From DQ towards DQG, one inequality at a time: the cyclopentaphosphide ion (P₅⁻), (6e, 5o)

The model geometry is planar D5h, with these bond lengths in Å: P1–P2, P1–P5, P2–P3, P3–P4, P4–P5 2.09. H is the Coulomb Hamiltonian of 6 electrons in the 5 natural orbitals of a ¹A₁ CASSCF/cc-pVDZ solution, with 35 inner orbitals (17 a₁, 2 a₂, 3 b₁, 13 b₂) kept full. This finite model is defined by its integrals in double precision, and its lower bounds say nothing about the continuum.

Orbitals (C2v labels; main atomic weights):
1 (b₁): π(P–P); P 3p 99%
2 (a₂): π(P2–P3, P4–P5); P2/P5 3p 72%, P3/P4 3p 27%
3 (b₁): π(P–P); P3/P4 3p 52%, P1 3p 40%
4 (a₂): π*(P–P); P3/P4 3p 72%, P2/P5 3p 27%
5 (b₁): π*(P1–P2, P1–P5); P2/P5 3p 52%, P1 3p 40%

The determinant Φ with occupations |22200⟩ lies at −1703.7803 hartree. E is H's lowest singlet eigenvalue, in millihartree (mEh) from there, and −E will be called the correlation energy. Starting from the DQ lower bound, how much does each short violated inequality of type G buy?

Energy bounds are rounded outwards (lower ones down, upper ones up). The gaps and percentages that follow come from the printed numbers.

⟨H⟩ is linear in the one- and two-electron density matrices (the moments), so its minimum under conditions that every state obeys is a lower bound, here certified in interval arithmetic. The minimizing moments are called the optimum. With annihilators a, occupations n = a†a and their total N, ⟨B†B⟩ ≥ 0 for any linear combination B of monomials aa (D), a†a† (Q) or a†a (G). The moments are spin-invariant, and obey the sum rules ⟨X(N − 6)⟩ = ⟨XS_z⟩ = 0 for X = 1 or a†a.

Full CI (28 ¹A₁ functions) gives a state Ψ with the leading weights |22200⟩ 0.918, |21111⟩ 0.015, |11211⟩ 0.012, |22020⟩ 0.0094, |20202⟩ 0.0094, |20220⟩ 0.0094 and occupations 1.965, 1.934, 1.934, 0.083, 0.083. Ψ proves E ≤ −39.95 and is numerically exact, so a lower bound's gap to that is its own slack. DQ gives E ≥ −95.7, a gap of 140% of the correlation energy, and DQG gives E ≥ −43.35 (8.5%, in 0.05 s). Each step below finds a few monomials that expose a violation in the last optimum, imposes the condition on all their combinations (a small block of its matrix), and minimizes again. Progress is given as a share of the way from DQ to DQG. Moments are uncertified, and those of the DQ optimum include the occupations 1.981, 1.806, 1.806, 0.203, 0.203.

Step 1. The optimum violates G on orbitals 2 [π(P2–P3, P4–P5)] and 3 [π(P–P)]. Take B₁ = a†₃↓a₂↓ and B₂ = a†₂↑a₃↑.
rounded mean of | Ψ | DQ
B₁†B₁ = n₂↓(1−n₃↓) = n₂↓ − n₂↓n₃↓ | 0.027 | 0.002
B₂†B₂ = (1−n₂↑)n₃↑ = n₃↑ − n₂↑n₃↑ | 0.027 | 0.002
B₁†B₂ = a†₂↓a₃↓a†₂↑a₃↑ = a†₂↑a†₂↓a₃↓a₃↑ | 0.019 | 0.138
In the last column the cross term's size exceeds the Cauchy–Schwarz limit √(0.002×0.002) = 0.002. For B = B₁ − B₂, ⟨B†B⟩ = 0.002 + 0.002 − 2×0.138 = −0.272, against 0.016 in Ψ. Then E ≥ −91.4, up by 4.3, and 8.2% of the way.

Step 2. The optimum violates G on orbitals 2 [π(P2–P3, P4–P5)] and 3 [π(P–P)]. Take B₁ = a†₂↑a₂↓ and B₂ = a†₃↑a₃↓.
rounded mean of | Ψ | after step 1
B₁†B₁ = (1−n₂↑)n₂↓ = n₂↓ − n₂↑n₂↓ | 0.013 | −0.010
B₂†B₂ = (1−n₃↑)n₃↓ = n₃↓ − n₃↑n₃↓ | 0.013 | −0.014
B₁†B₂ = a†₂↓a₂↑a†₃↑a₃↓ = a†₂↓a†₃↑a₃↓a₂↑ | 0.002 | 0.054
The last column's −0.014 for B₂ is already impossible, and the cross term makes it worse. For B = B₁ − B₂, ⟨B†B⟩ = −0.010 − 0.014 − 2×0.054 = −0.132, against 0.022 in Ψ. Then E ≥ −89.8, up by 1.6, and 11% of the way.

Step 3. The optimum violates G on orbitals 2 [π(P2–P3, P4–P5)], 3 [π(P–P)], 4 [π*(P–P)] and 5 [π*(P1–P2, P1–P5)]. Take B₁ = a†₄↑a₃↑, B₂ = a†₂↑a₅↑ and B₃ = a†₃↓a₄↓.
rounded mean of | Ψ | after step 2
B₁†B₁ = n₃↑(1−n₄↑) = n₃↑ − n₃↑n₄↑ | 0.945 | 0.845
B₂†B₂ = (1−n₂↑)n₅↑ = n₅↑ − n₂↑n₅↑ | 0.020 | 0.117
B₃†B₃ = (1−n₃↓)n₄↓ = n₄↓ − n₃↓n₄↓ | 0.020 | 0.117
B₁†B₂ = a†₃↑a₄↑a†₂↑a₅↑ = −a†₂↑a†₃↑a₅↑a₄↑ | 0.069 | 0.296
B₁†B₃ = a†₃↑a₄↑a†₃↓a₄↓ = a†₃↑a†₃↓a₄↓a₄↑ | −0.097 | −0.162
B₂†B₃ = a†₅↑a₂↑a†₃↓a₄↓ = −a†₃↓a†₅↑a₄↓a₂↑ | −0.013 | 0.031
For B = B₁ − 2B₂ + B₃, the last column gives ⟨B†B⟩ = 0.845 + 4×0.117 + 0.117 − 4×0.296 − 2×0.162 − 4×0.031 = −0.202, against 0.627 in Ψ. Then E ≥ −88.8, up by 1.0, and 13% of the way.

Step 4. The optimum violates G on orbitals 2 [π(P2–P3, P4–P5)], 3 [π(P–P)], 4 [π*(P–P)] and 5 [π*(P1–P2, P1–P5)]. Take B₁ = a†₄↓a₂↓, B₂ = a†₃↓a₅↓ and B₃ = a†₂↑a₄↑.
rounded mean of | Ψ | after step 3
B₁†B₁ = n₂↓(1−n₄↓) = n₂↓ − n₂↓n₄↓ | 0.945 | 0.827
B₂†B₂ = (1−n₃↓)n₅↓ = n₅↓ − n₃↓n₅↓ | 0.020 | 0.107
B₃†B₃ = (1−n₂↑)n₄↑ = n₄↑ − n₂↑n₄↑ | 0.020 | 0.102
B₁†B₂ = a†₂↓a₄↓a†₃↓a₅↓ = a†₂↓a†₃↓a₅↓a₄↓ | −0.069 | −0.288
B₁†B₃ = a†₂↓a₄↓a†₂↑a₄↑ = a†₂↑a†₂↓a₄↓a₄↑ | −0.097 | −0.183
B₂†B₃ = a†₅↓a₃↓a†₂↑a₄↑ = −a†₂↑a†₅↓a₄↑a₃↓ | 0.013 | −0.047
For B = B₁ + 2B₂ + 2B₃, the last column gives ⟨B†B⟩ = 0.827 + 4×0.107 + 4×0.102 − 4×0.288 − 4×0.183 − 8×0.047 = −0.597, against 0.545 in Ψ. Then E ≥ −85.8, up by 3.0, and 19% of the way.

Step 5. The optimum violates G on orbitals 2 [π(P2–P3, P4–P5)], 3 [π(P–P)], 4 [π*(P–P)] and 5 [π*(P1–P2, P1–P5)]. Take B₁ = a†₅↓a₂↓, B₂ = a†₂↑a₅↑ and B₃ = a†₃↓a₄↓.
rounded mean of | Ψ | after step 4
B₁†B₁ = n₂↓(1−n₅↓) = n₂↓ − n₂↓n₅↓ | 0.945 | 0.846
B₂†B₂ = (1−n₂↑)n₅↑ = n₅↑ − n₂↑n₅↑ | 0.020 | 0.121
B₃†B₃ = (1−n₃↓)n₄↓ = n₄↓ − n₃↓n₄↓ | 0.020 | 0.106
B₁†B₂ = a†₂↓a₅↓a†₂↑a₅↑ = a†₂↑a†₂↓a₅↓a₅↑ | −0.097 | −0.203
B₁†B₃ = a†₂↓a₅↓a†₃↓a₄↓ = −a†₂↓a†₃↓a₅↓a₄↓ | 0.069 | 0.278
B₂†B₃ = a†₅↑a₂↑a†₃↓a₄↓ = −a†₃↓a†₅↑a₄↓a₂↑ | −0.013 | 0.022
For B = B₁ + B₂ − 2B₃, the last column gives ⟨B†B⟩ = 0.846 + 0.121 + 4×0.106 − 2×0.203 − 4×0.278 − 4×0.022 = −0.215, against 0.627 in Ψ. Then E ≥ −84.6, up by 1.2, and 21% of the way.

Step 6. The optimum violates G on orbitals 2 [π(P2–P3, P4–P5)], 3 [π(P–P)], 4 [π*(P–P)] and 5 [π*(P1–P2, P1–P5)]. Take B₁ = a†₅↑a₃↑, B₂ = a†₃↓a₅↓ and B₃ = a†₂↑a₄↑.
rounded mean of | Ψ | after step 5
B₁†B₁ = n₃↑(1−n₅↑) = n₃↑ − n₃↑n₅↑ | 0.945 | 0.852
B₂†B₂ = (1−n₃↓)n₅↓ = n₅↓ − n₃↓n₅↓ | 0.020 | 0.123
B₃†B₃ = (1−n₂↑)n₄↑ = n₄↑ − n₂↑n₄↑ | 0.020 | 0.086
B₁†B₂ = a†₃↑a₅↑a†₃↓a₅↓ = a†₃↑a†₃↓a₅↓a₅↑ | −0.097 | −0.216
B₁†B₃ = a†₃↑a₅↑a†₂↑a₄↑ = a†₂↑a†₃↑a₅↑a₄↑ | −0.069 | −0.270
B₂†B₃ = a†₅↓a₃↓a†₂↑a₄↑ = −a†₂↑a†₅↓a₄↑a₃↓ | 0.013 | −0.018
For B = B₁ + B₂ + 2B₃, the last column gives ⟨B†B⟩ = 0.852 + 0.123 + 4×0.086 − 2×0.216 − 4×0.270 − 4×0.018 = −0.265, against 0.627 in Ψ. Then E ≥ −82.3, up by 2.3, and 26% of the way.

Step 7. The optimum violates G on orbitals 2 [π(P2–P3, P4–P5)], 3 [π(P–P)], 4 [π*(P–P)] and 5 [π*(P1–P2, P1–P5)]. Take B₁ = a†₅↑a₂↑, B₂ = a†₃↑a₄↑ and B₃ = a†₅↓a₄↓.
rounded mean of | Ψ | after step 6
B₁†B₁ = n₂↑(1−n₅↑) = n₂↑ − n₂↑n₅↑ | 0.945 | 0.854
B₂†B₂ = (1−n₃↑)n₄↑ = n₄↑ − n₃↑n₄↑ | 0.020 | 0.110
B₃†B₃ = n₄↓(1−n₅↓) = n₄↓ − n₄↓n₅↓ | 0.035 | 0.011
B₁†B₂ = a†₂↑a₅↑a†₃↑a₄↑ = −a†₂↑a†₃↑a₅↑a₄↑ | 0.069 | 0.260
B₁†B₃ = a†₂↑a₅↑a†₅↓a₄↓ = −a†₂↑a†₅↓a₅↑a₄↓ | 0.000 | 0.030
B₂†B₃ = a†₄↑a₃↑a†₅↓a₄↓ = a†₄↑a†₅↓a₄↓a₃↑ | 0.000 | −0.030
For B = B₁ − 2B₂ − 3B₃, the last column gives ⟨B†B⟩ = 0.854 + 4×0.110 + 9×0.011 − 4×0.260 − 6×0.030 − 12×0.030 = −0.187, against 1.064 in Ψ. Then E ≥ −82.1, up by 0.2, and 26% of the way.

Step 8. The optimum violates G on orbitals 4 [π*(P–P)] and 5 [π*(P1–P2, P1–P5)]. Take B₁ = a†₄↑a₅↑ and B₂ = a†₄↓a₅↓.
rounded mean of | Ψ | after step 7
B₁†B₁ = (1−n₄↑)n₅↑ = n₅↑ − n₄↑n₅↑ | 0.035 | 0.011
B₂†B₂ = (1−n₄↓)n₅↓ = n₅↓ − n₄↓n₅↓ | 0.035 | 0.011
B₁†B₂ = a†₅↑a₄↑a†₄↓a₅↓ = −a†₄↓a†₅↑a₅↓a₄↑ | 0.003 | −0.028
In the last column the cross term's size exceeds the Cauchy–Schwarz limit √(0.011×0.011) = 0.011. For B = B₁ + B₂, ⟨B†B⟩ = 0.011 + 0.011 − 2×0.028 = −0.034, against 0.076 in Ψ. Then E ≥ −81.9, up by 0.2, and 26% of the way.

Step 9. The optimum violates G on orbitals 2 [π(P2–P3, P4–P5)], 3 [π(P–P)], 4 [π*(P–P)] and 5 [π*(P1–P2, P1–P5)]. Take B₁ = a†₄↑a₃↑, B₂ = a†₂↑a₅↑ and B₃ = a†₅↓a₄↓.
rounded mean of | Ψ | after step 8
B₁†B₁ = n₃↑(1−n₄↑) = n₃↑ − n₃↑n₄↑ | 0.945 | 0.863
B₂†B₂ = (1−n₂↑)n₅↑ = n₅↑ − n₂↑n₅↑ | 0.020 | 0.102
B₃†B₃ = n₄↓(1−n₅↓) = n₄↓ − n₄↓n₅↓ | 0.035 | 0.015
B₁†B₂ = a†₃↑a₄↑a†₂↑a₅↑ = −a†₂↑a†₃↑a₅↑a₄↑ | 0.069 | 0.249
B₁†B₃ = a†₃↑a₄↑a†₅↓a₄↓ = a†₃↑a†₅↓a₄↓a₄↑ | 0.000 | −0.033
B₂†B₃ = a†₅↑a₂↑a†₅↓a₄↓ = a†₅↑a†₅↓a₄↓a₂↑ | 0.000 | 0.031
For B = B₁ − 2B₂ + 3B₃, the last column gives ⟨B†B⟩ = 0.863 + 4×0.102 + 9×0.015 − 4×0.249 − 6×0.033 − 12×0.031 = −0.160, against 1.064 in Ψ. Then E ≥ −81.6, up by 0.3, and 27% of the way.

Step 10. The optimum violates G on orbitals 2 [π(P2–P3, P4–P5)], 3 [π(P–P)], 4 [π*(P–P)] and 5 [π*(P1–P2, P1–P5)]. Take B₁ = a†₄↑a₃↑, B₂ = a†₂↑a₅↑ and B₃ = a†₄↓a₅↓.
rounded mean of | Ψ | after step 9
B₁†B₁ = n₃↑(1−n₄↑) = n₃↑ − n₃↑n₄↑ | 0.945 | 0.866
B₂†B₂ = (1−n₂↑)n₅↑ = n₅↑ − n₂↑n₅↑ | 0.020 | 0.094
B₃†B₃ = (1−n₄↓)n₅↓ = n₅↓ − n₄↓n₅↓ | 0.035 | 0.010
B₁†B₂ = a†₃↑a₄↑a†₂↑a₅↑ = −a†₂↑a†₃↑a₅↑a₄↑ | 0.069 | 0.239
B₁†B₃ = a†₃↑a₄↑a†₄↓a₅↓ = a†₃↑a†₄↓a₅↓a₄↑ | 0.000 | −0.019
B₂†B₃ = a†₅↑a₂↑a†₄↓a₅↓ = −a†₄↓a†₅↑a₅↓a₂↑ | 0.000 | 0.020
For B = B₁ − 3B₂ + 4B₃, the last column gives ⟨B†B⟩ = 0.866 + 9×0.094 + 16×0.010 − 6×0.239 − 8×0.019 − 24×0.020 = −0.194, against 1.271 in Ψ. Then E ≥ −81.5, up by 0.1, and 27% of the way.

Some later steps, taken in the same way:
step | type | the block's lowest eigenvalue | E ≥ | of the way | gap over −E
15 | G | −0.0043 | −81.3 | 28% | 104%
20 | G | −0.000099 | −81.2 | 28% | 103%
21 | G | −0.000055 | −81.2 | 28% | 103%

At step 10, withdrawing the block of step 1, 2, 3, 4, 5, 6, 7, 8, 9 or 10 would cost under 0.1, under 0.1, 0.9, 2.2, 1.6, 2.3, 0.1, under 0.1, 0.4 or 0.1 mEh. After step 21 the search finds nothing more to add. After step 21, the whole matrix still has an eigenvalue of −0.18 in G.